Borromean windows of ABCD and its parts, in Gaussian wells

Particles move in the three-dimensional continuum at zero total momentum, with H = Σkᵢpᵢ² + gΣxᵢⱼ v(rᵢⱼ), p = −i∇ and v(r) = −exp(−r²). Here k = ħ²/2m is 1/4 for A, 1/5 for B, 1/4 for C and 1 for D, and x is 1 for AB, 0.94 for AC, 1.9 for AD, 0 for BC, 2.7 for BD and 2.8 for CD. For ABC, ABD, ACD, BCD and ABCD, numbered as written, bound the critical g above which H has negative spectrum. Which can be bound while none of their parts is?

Bounds are rounded outwards (lower ones down, upper ones up), which can only narrow a proved window. The table's ratios come from the printed bounds, and are also rounded outwards.

Counting nodes at zero energy shows that p² + gv first binds at g₀ ∈ [2.684, 2.6841]. So a pair binds at g₀(kᵢ + kⱼ)/x, which is in [1.207, 1.208] for AB, [1.427, 1.428] for AC, [1.765, 1.766] for AD, [1.192, 1.193] for BD and [1.198, 1.199] for CD.
If the kinetic energy T is at least Σaᵢⱼpᵢⱼ², with each pᵢⱼ conjugate to rᵢⱼ, then H ≥ 0 for g ≤ g₀ min(a/x). The naive shares (kᵢ + kⱼ)/(number of bodies − 1) drop each pair's overall motion, and Hall and Post's (kᵢ + kⱼ)(mᵢ + mⱼ)/Σm do not. Better still, take a simplex with squared edges Dᵢⱼ, put (Dⱼₗ − Dᵢₗ)/2Dᵢⱼ of each spectator's pₗ into pᵢⱼ, match T whenever pᵢ = −pⱼ and the rest vanish, and tune D until a is nearly proportional to x. Shares and their equations are exact rationals, used unrounded, and decimals of a/x are rounded down. In the other direction, a trial state has negative energy above g = ⟨T⟩/⟨−Σxv⟩.

ABC. For AB and AC, the naive a/x = (9/40, 0.2659) gives 0.603, and Hall and Post's (0.3115, 0.3273) gives 0.836. Edges D₁₂ = 24, D₁₃ = 77 and D₂₃ = 80 give p₁₂ = (p₁ − p₂)/2 + (1/16)p₃, p₁₃ = (p₁ − p₃)/2 + (4/11)p₂ and p₂₃ = (p₂ − p₃)/2 + (53/160)p₁. Matching needs
a₁₂ + 0.0186 a₁₃ + 0.0285 a₂₃ ≈ 0.45
0.1914 a₁₂ + a₁₃ + 0.6910 a₂₃ ≈ 0.5
0.3164 a₁₂ + 0.7459 a₁₃ + a₂₃ ≈ 0.45
so T ≈ 0.4423 p₁₂² + 0.4150 p₁₃² + 0.0005563 p₂₃². Now a/x ≥ (0.4422, 0.4414), and nothing binds up to 1.184. A Gaussian with ⟨r²⟩ ≈ (2.60, 3.82, 4.64) has ⟨T⟩ ≤ 0.6340 and ⟨Σxv⟩ ≤ −0.3621, so its energy is negative from g = 1.751.

ABD. For AB, AD and BD, the naive a/x = (9/40, 0.3289, 2/9) gives 0.596, and Hall and Post's (0.4050, 0.3289, 4/15) gives 0.715. Edges D₁₂ = 39, D₁₃ = 71 and D₂₃ = 62 give p₁₂ = (p₁ − p₂)/2 − (3/26)p₃, p₁₃ = (p₁ − p₃)/2 + (23/142)p₂ and p₂₃ = (p₂ − p₃)/2 + (8/31)p₁. Matching needs
a₁₂ + 0.1143 a₁₃ + 0.0585 a₂₃ ≈ 0.45
0.3787 a₁₂ + a₁₃ + 0.5747 a₂₃ ≈ 1.25
0.1479 a₁₂ + 0.4382 a₁₃ + a₂₃ ≈ 1.2
so T ≈ 0.3276 p₁₂² + 0.6204 p₁₃² + 0.8797 p₂₃². Now a/x ≥ (0.3276, 0.3265, 0.3258), and nothing binds up to 0.874. A Gaussian with ⟨r²⟩ ≈ (2.23, 3.66, 3.14) has ⟨T⟩ ≤ 1.345 and ⟨Σxv⟩ ≤ −1.049, so its energy is negative from g = 1.283.

ACD. For AC, AD and CD, the naive a/x = (0.2659, 0.3289, 0.2232) gives 0.599, and Hall and Post's (0.4728, 0.3654, 0.2480) gives 0.665. Edges D₁₂ = 23, D₁₃ = 36 and D₂₃ = 31 give p₁₂ = (p₁ − p₂)/2 − (5/46)p₃, p₁₃ = (p₁ − p₃)/2 + (1/9)p₂ and p₂₃ = (p₂ − p₃)/2 + (13/62)p₁. Matching needs
a₁₂ + 0.1512 a₁₃ + 0.0843 a₂₃ ≈ 0.5
0.3705 a₁₂ + a₁₃ + 0.5036 a₂₃ ≈ 1.25
0.1531 a₁₂ + 0.3735 a₁₃ + a₂₃ ≈ 1.25
so T ≈ 0.3212 p₁₂² + 0.6481 p₁₃² + 0.9588 p₂₃². Now a/x ≥ (0.3416, 0.3411, 0.3424), and nothing binds up to 0.915. A Gaussian with ⟨r²⟩ ≈ (2.38, 3.53, 3.03) has ⟨T⟩ ≤ 1.430 and ⟨Σxv⟩ ≤ −1.068, so its energy is negative from g = 1.339.

BCD. For BD and CD, the naive a/x = (2/9, 0.2232) gives 0.596, and Hall and Post's (4/15, 0.2232) gives 0.599. Edges D₁₂ = 53, D₁₃ = 54 and D₂₃ = 56 give p₁₂ = (p₁ − p₂)/2 + (1/53)p₃, p₁₃ = (p₁ − p₃)/2 + (1/36)p₂ and p₂₃ = (p₂ − p₃)/2 + (1/112)p₁. Matching needs
a₁₂ + 0.2230 a₁₃ + 0.2412 a₂₃ ≈ 0.45
0.2315 a₁₂ + a₁₃ + 0.2590 a₂₃ ≈ 1.2
0.2692 a₁₂ + 0.2785 a₁₃ + a₂₃ ≈ 1.25
so T ≈ 0.001550 p₁₂² + 0.9441 p₁₃² + 0.9866 p₂₃². Now a/x ≥ (0.3496, 0.3523), and nothing binds up to 0.938. A Gaussian with ⟨r²⟩ ≈ (2.90, 2.95, 3.05) has ⟨T⟩ ≤ 1.449 and ⟨Σxv⟩ ≤ −1.058, so its energy is negative from g = 1.370.

ABCD. For AB, AC, AD, BD and CD, the naive a/x = (3/20, 0.1773, 0.2192, 4/27, 0.1488) gives 0.397, and Hall and Post's (0.2892, 0.3039, 0.2349, 4/21, 0.1594) gives 0.427. Edges D₁₂ = 73, D₁₃ = 85, D₁₄ = 109, D₂₃ = 92, D₂₄ = 102 and D₃₄ = 110 give p₁₂ = (p₁ − p₂)/2 + (7/146)p₃ − (7/146)p₄, p₁₃ = (p₁ − p₃)/2 + (19/170)p₂ + (1/170)p₄, p₁₄ = (p₁ − p₄)/2 + (29/218)p₂ + (25/218)p₃, p₂₃ = (p₂ − p₃)/2 + (3/46)p₁ + (1/23)p₄, p₂₄ = (p₂ − p₄)/2 + (3/17)p₁ + (3/34)p₃ and p₃₄ = (p₃ − p₄)/2 + (6/55)p₁ + (1/22)p₂. Matching needs
a₁₂ + 0.1507 a₁₃ + 0.1347 a₁₄ + 0.1890 a₂₃ + 0.1047 a₂₄ + 0.0040 a₃₄ ≈ 0.45
0.2044 a₁₂ + a₁₃ + 0.1485 a₁₄ + 0.3195 a₂₃ + 0.0078 a₂₄ + 0.1528 a₃₄ ≈ 0.5
0.3002 a₁₂ + 0.2442 a₁₃ + a₁₄ + 0.00047 a₂₃ + 0.4576 a₂₄ + 0.3710 a₃₄ ≈ 1.25
0.3002 a₁₂ + 0.3743 a₁₃ + 0.00034 a₁₄ + a₂₃ + 0.1696 a₂₄ + 0.2066 a₃₄ ≈ 0.45
0.2044 a₁₂ + 0.0112 a₁₃ + 0.4007 a₁₄ + 0.2084 a₂₃ + a₂₄ + 0.2975 a₃₄ ≈ 1.2
0.0092 a₁₂ + 0.2559 a₁₃ + 0.3778 a₁₄ + 0.2954 a₂₃ + 0.3460 a₂₄ + a₃₄ ≈ 1.25
so T ≈ 0.2659 p₁₂² + 0.2516 p₁₃² + 0.5034 p₁₄² + (8.498×10⁻⁵) p₂₃² + 0.7198 p₂₄² + 0.7439 p₃₄². Now a/x ≥ (0.2659, 0.2676, 0.2649, 0.2665, 0.2656), and nothing binds up to 0.710. A Gaussian with ⟨r²⟩ ≈ (2.35, 2.63, 3.31, 2.83, 3.09, 3.27) has ⟨T⟩ ≤ 1.849 and ⟨Σxv⟩ ≤ −1.777, so its energy is negative from g = 1.041.

Sums of correlated Gaussians (their number and time in brackets) give upper bounds. A cluster also has negative spectrum once any part of it does, which gives the better upper bound 1.208 for ABC (from AB). The last column is the critical g relative to the g at which one of the cluster's pairs first binds, so it is at most 1.
cluster | critical g ≥ | ≤, small basis | ≤, large basis | ratio
ABC | 1.184 | 1.215 (8, 0.2 s) | 1.210 (32, 0.7 s) | [0.980, 1.000]
ABD | 0.874 | 1.050 (8, 0.2 s) | 1.038 (32, 0.9 s) | [0.732, 0.871]
ACD | 0.915 | 1.098 (8, 0.2 s) | 1.088 (32, 0.7 s) | [0.763, 0.909]
BCD | 0.938 | 1.099 (8, 0.2 s) | 1.089 (32, 0.9 s) | [0.786, 0.914]
ABCD | 0.710 | 0.903 (10, 0.3 s) | 0.892 (48, 2.8 s) | [0.595, 0.749]
For ABC no window below the pair's 1.207 is proved. ABD is bound with no bound part for 1.038 < g ≤ 1.192. ACD is bound with no bound part for 1.088 < g ≤ 1.198. BCD is bound with no bound part for 1.089 < g ≤ 1.192. ABCD has negative spectrum before any pair does, but ABD is only excluded up to 0.874, so which of them binds first is undecided.